Certified bond orders and charges of a seven-site cluster with 10 bonds in the attractive Hubbard model

The seven sites have one orbital each, and the 10 bonds are 1–2–3–4–5–6, 1–3, 1–5, 2–5, 3–6 and 5–7. The Hamiltonian is H = −t Σ hᵢⱼ + U Σ nᵢ↑nᵢ↓, where hᵢⱼ = Σσ (c†ᵢσ cⱼσ + h.c.) hops along a bond. Here t = 1 and U = −2, so energies are in units of t.

Consider the lowest state of this finite lattice model with four electrons and total spin S = Sᶻ = 0, or the equal mixture if there are several. We bound its expectation values of 12 local operators X, such as h₅₇, n₅, n₄↑n₄↓ and S₅·S₇. A bond's order is ⟨hᵢⱼ⟩/2.

Bounds are rounded outwards (lower ones down, upper ones up, after a tiny safety margin that can shift even round values). Ratios and percentages come from the printed numbers.

The one-electron levels are −3.214, −0.732, −0.461, 0, 0.675, 1 and 2.732, so four free electrons close a shell below a gap of 0.271. Site by site, the frontier orbitals are (0.24, 0.24, 0.42, −0.09, −0.49, −0.09, −0.67) at −0.732 and (0.43, 0.43, −0.31, −0.50, 0.08, −0.50, 0.18) at −0.461. A Lanczos vector of spin 0 over 441 determinants shows that the lowest singlet has ⟨H⟩ ≤ −9.7524, against −9.4569 for the best determinant found, a correlation energy of 0.2955. So that singlet's ⟨X⟩ lies between the least and greatest values over all moments that obey its ceiling on ⟨H⟩, make ⟨A†B⟩ a positive semidefinite matrix, and have ⟨A†Z⟩ = 0 for Z = Σnᵢ − 4 and the total Sᶻ and S⁺. They are also invariant under spin rotations and the four permutations of the sites that preserve H. A and B run over 1, cᵢσ, nᵢ, nᵢ↑nᵢ↓, cᵢ↑cᵢ↓ and the spins Sᵢ and the families below, together with adjoints, spin-rotated images and i ↔ j.

level | added | moments | ⟨H⟩ ≥ | room under the ceiling | room/correlation energy | seconds for all X
1 | nᵢ↓cᵢ↑ on the 7 sites | 126 | −10.0382 | 0.2858 | 97% | 1.1
2 | c†ⱼ↓cᵢ↑cᵢ↓ on the 10 bonds; nᵢcⱼ↑ on the 10 bonds | 466 | −9.8101 | 0.0577 | 20% | 5.5
3 | c†ᵢσ cⱼσ′ and cᵢσ cⱼσ′ on the 10 bonds; c†ₖ↓cᵢ↑cᵢ↓ on the 10 pairs i, k two bonds apart; nᵢcₖ↑ on the 10 pairs i, k two bonds apart; Sᶻᵢcⱼ↑ + S⁻ᵢcⱼ↓ on the 10 bonds | 1228 | −9.7588 | 0.0064 | 2.2% | 62
4 | stationarity conditions, ⟨[H, A†B]⟩ = 0, true of any eigenstate, for A and B of the form cᵢ↑ or nᵢ↓cᵢ↑ | 1228 | −9.7575 | 0.0051 | 1.7% | 60

Each end of each interval on ⟨X⟩ has its own verified certificate.

X | free electrons | level 1 | level 2 | level 3 | level 4 | symmetry-averaged trial state
h₁₂ | 0.961 | [0.40, 1.56] | [0.57, 1.16] | [0.708, 0.889] | [0.764, 0.834] | 0.784
h₁₃ | 1.173 | [0.28, 1.28] | [0.72, 1.18] | [0.942, 1.082] | [0.989, 1.043] | 1.025
h₁₅ | 0.362 | [0.07, 1.07] | [0.31, 0.82] | [0.477, 0.641] | [0.529, 0.581] | 0.558
h₃₄ | 0.371 | [0.06, 1.10] | [0.27, 0.79] | [0.431, 0.601] | [0.492, 0.541] | 0.516
h₅₇ | 1.610 | [0.30, 1.78] | [1.02, 1.67] | [1.382, 1.561] | [1.436, 1.516] | 1.498
h₅₇ − h₃₄ | 1.239 | [−0.52, 1.42] | [0.40, 1.23] | [0.839, 1.075] | [0.911, 1.006] | 0.982
n₄ | 0.187 | [0.05, 0.80] | [0.09, 0.37] | [0.129, 0.196] | [0.142, 0.181] | 0.150
n₅ | 0.967 | [0.37, 1.47] | [0.69, 1.26] | [0.901, 1.091] | [0.977, 1.015] | 1.000
n₄↑n₄↓ | 0.009 | [−0.01, 0.36] | [0.001, 0.111] | [0.0078, 0.0334] | [0.0098, 0.0281] | 0.0135
n₇↑n₇↓ | 0.221 | [−0.01, 0.73] | [0.13, 0.56] | [0.279, 0.425] | [0.327, 0.371] | 0.357
S₄·S₅ | −0.053 | [−0.28, 0.28] | [−0.21, 0.21] | [−0.0354, −0.0178] | [−0.0299, −0.0228] | −0.0252
S₅·S₇ | −0.243 | [−0.36, 0.36] | [−0.30, 0.30] | [−0.1706, −0.1253] | [−0.1527, −0.1427] | −0.1501

Level 2 proves that ⟨h₅₇⟩ > ⟨h₃₄⟩. Level 3 proves that the interaction raises ⟨S₅·S₇⟩. Subtracting level 4's intervals of h₅₇ and h₃₄ would give [0.895, 1.024], 1.36 times as wide as bounding the difference itself. Stationarity narrows the intervals by 29% for n₄↑n₄↓ up to 80% for n₅.

A worse trial state raises the ceiling. At level 3 the interval for h₃₄ then grows like this:

ceiling raised by | room | interval | width/√room
0 | 0.0064 | [0.431, 0.601] | 2.1
0.006 | 0.0124 | [0.398, 0.635] | 2.1
0.02 | 0.0264 | [0.344, 0.690] | 2.1
0.09 | 0.0964 | [0.190, 0.850] | 2.1

From the first row to the third, the width goes as the room to the power 0.50, near the ½ expected if the least energy at fixed ⟨X⟩ is quadratic in ⟨X⟩.